Moment bounds for two spin-3/2 ions joined by a ligand at 95°

The cluster has eight orbitals and 10 electrons, with model parameters in eV:
- ions A and B: orbitals d₁, d₂ and d₃ at ε = −10; U = 6, J = 1
- ligand L: orbitals x and y at ε = −6; U = 4, J = 1.2
Each atom has Σ εᵢnᵢ + U Σ nᵢ↑nᵢ↓, plus Kanamori's (U − 5J/2)nᵢnⱼ − 2J Sᵢ·Sⱼ + J(c†ᵢ↑c†ᵢ↓cⱼ↓cⱼ↑ + h.c.) for each pair of its orbitals. The hopping −t Σσ (c†ᵢσ cⱼσ + h.c.) has t = 0.88 for A(d₁)–L(x); t = −0.88 for B(d₁)–L(x); t = 0.81 for A(d₁)–L(y) and B(d₁)–L(y); t = 0.1 for A(d₁)–B(d₁).

E(S) is this finite model's lowest energy with total spin S, measured from −54 eV, the rounded minimum without hopping. Do high-degree operators on single atoms or bilinears between atoms give the better lower bound?

Bounds are rounded outwards (lower ones down, upper ones up). Gaps and percentages come from the printed numbers, and those marked ≤ are rounded up.

Writing n(s) for n electrons with spin s, the interacting atoms have these lowest energies at and near their fillings:
- A and B: 2(0) at −15; 2(1) at −17; 3(1/2) at −18; 3(3/2) at −21; 4(0) at −15; 4(1) at −17
- L: 2(0) at −9.2; 2(1) at −11.6; 3(1/2) at −12; 4(0) at −12

Without hopping, a lowest state has 3(3/2) on A, 4(0) on L and 3(3/2) on B, at −21 − 12 − 21. With it, numerical eigenvectors give E(0) ≤ −0.65873, E(1) ≤ −0.65858, E(2) ≤ −0.65829 and E(3) ≤ −0.6578. For certified lower bounds we minimize ⟨H⟩ over symmetric moments that make ⟨X†Y⟩ positive semidefinite for X and Y in one list for the whole cluster, in a state annihilated by Σnᵢ − 10, by the total Sᶻ − S and S⁺, and by operators that lead to an impossible sector. The list always has 1, c, c† and the bilinears within each atom.

One route adds the bilinears between atoms, which gives the D, Q and G conditions. The other makes each interacting atom's density matrix positive, and adds the spin-½ parts of its cubic operators c†cc and quintic ones c†c†ccc, with adjoints, in which just one orbital, a hopping one, appears an odd number of times. For example, with A's orbitals numbered in order, the commutator of c₁↑ with that atom's energy is −10c₁↑ + 6n₁↓c₁↑ + 3n₂↑c₁↑ + 4n₂↓c₁↑ − S⁻₂c₁↓ + c†₁↓c₂↓c₂↑ + 3n₃↑c₁↑ + 4n₃↓c₁↑ − S⁻₃c₁↓ + c†₁↓c₃↓c₃↑. Spin dressing adds Sᶻc↑ + S⁻c↓, with an ion's spin and another atom's hopping electron.

constraints | moments for each S | seconds | E(0) ≥ | E(1) ≥ | E(2) ≥ | gap/|E(0)|
atomic density matrices | 125, 249, 249 | 0.8 | −0.932 | −0.884 | −0.790 | 41%
those + cubic | 245, 489, 489 | 2.0 | −0.6971 | −0.6940 | −0.6823 | 5.8%
those + cubic + quintic | 885, 1769, 1769 | 25 | −0.6931 | −0.6911 | −0.6798 | 5.2%
DQG | 159, 364, 364 | 1.4 | −0.65924 | −0.65906 | −0.65831 | 0.077%
DQG + atomic density matrices | 201, 447, 447 | 3.0 | −0.65919 | −0.65902 | −0.65831 | 0.070%
both routes | 921, 1887, 1887 | 31 | −0.65910 | −0.65900 | −0.65830 | 0.056%
both + spin dressing | 1124, 2343, 2343 | 56 | −0.65881 | −0.65872 | −0.65830 | ≤0.02%

For the singlet, which hopping takes down to −0.659 eV, the atomic route leaves 67 times the gap that DQG does. These are some uncertified optimal moments for S = 0, each rounded on its own, where a hop is Σσ (c†c + h.c.).

mean of | first row | with cubic | DQG | last row | trial state, symmetrized
electrons in A(d₁) | 1.000 | 1.032 | 1.069 | 1.068 | 1.068
electrons in A(d₂) | 1.043 | 1.024 | 1.000 | 1.000 | 1.000
electrons in L(x) | 1.841 | 1.911 | 1.923 | 1.922 | 1.922
electrons in L(y) | 1.987 | 1.928 | 1.939 | 1.941 | 1.941
electrons in B(d₁) | 1.000 | 1.032 | 1.069 | 1.068 | 1.068
electrons in B(d₂) | 1.043 | 1.024 | 1.000 | 1.000 | 1.000
spin squared on A | 3.599 | 3.607 | 3.629 | 3.629 | 3.629
spin squared on B | 3.600 | 3.607 | 3.629 | 3.629 | 3.629
hop A(d₁)–L(x) | 0.765 | 0.424 | 0.386 | 0.389 | 0.389
hop A(d₁)–L(y) | 0.064 | 0.364 | 0.329 | 0.323 | 0.323
hop A(d₁)–B(d₁) | 1.682 | 0.100 | 0.072 | 0.088 | 0.088
hop L(x)–B(d₁) | −0.765 | −0.424 | −0.386 | −0.389 | −0.389
spin product of A and B | −3.535 | −3.546 | −3.577 | −3.579 | −3.579

Scaling every hopping changes the comparison as follows.

S | factor | E(S) ≤ | with cubic | gap | DQG | gap
0 | 0.25 | −0.044658 | −0.04498 | 0.72% | −0.044699 | 0.092%
0 | 0.5 | −0.17547 | −0.1787 | 1.8% | −0.17554 | 0.040%
0 | 2 | −2.2134 | −2.524 | 14% | −2.2206 | 0.33%
0 | 4 | −7.3850 | −7.960 | 7.8% | −7.623 | 3.2%
1 | 0.25 | −0.044619 | −0.04496 | 0.76% | −0.044640 | ≤0.05%
1 | 0.5 | −0.17533 | −0.1785 | 1.8% | −0.17539 | 0.034%
1 | 2 | −2.2146 | −2.505 | 13% | −2.2201 | 0.25%
1 | 4 | −7.3905 | −7.920 | 7.2% | −7.556 | 2.2%
2 | 0.25 | −0.044540 | −0.04484 | 0.67% | −0.044542 | ≤0.01%
2 | 0.5 | −0.17506 | −0.1776 | 1.5% | −0.17507 | ≤0.01%
2 | 2 | −2.21701 | −2.399 | 8.2% | −2.21712 | ≤0.01%
2 | 4 | −6.9734 | −7.503 | 7.6% | −7.0138 | 0.58%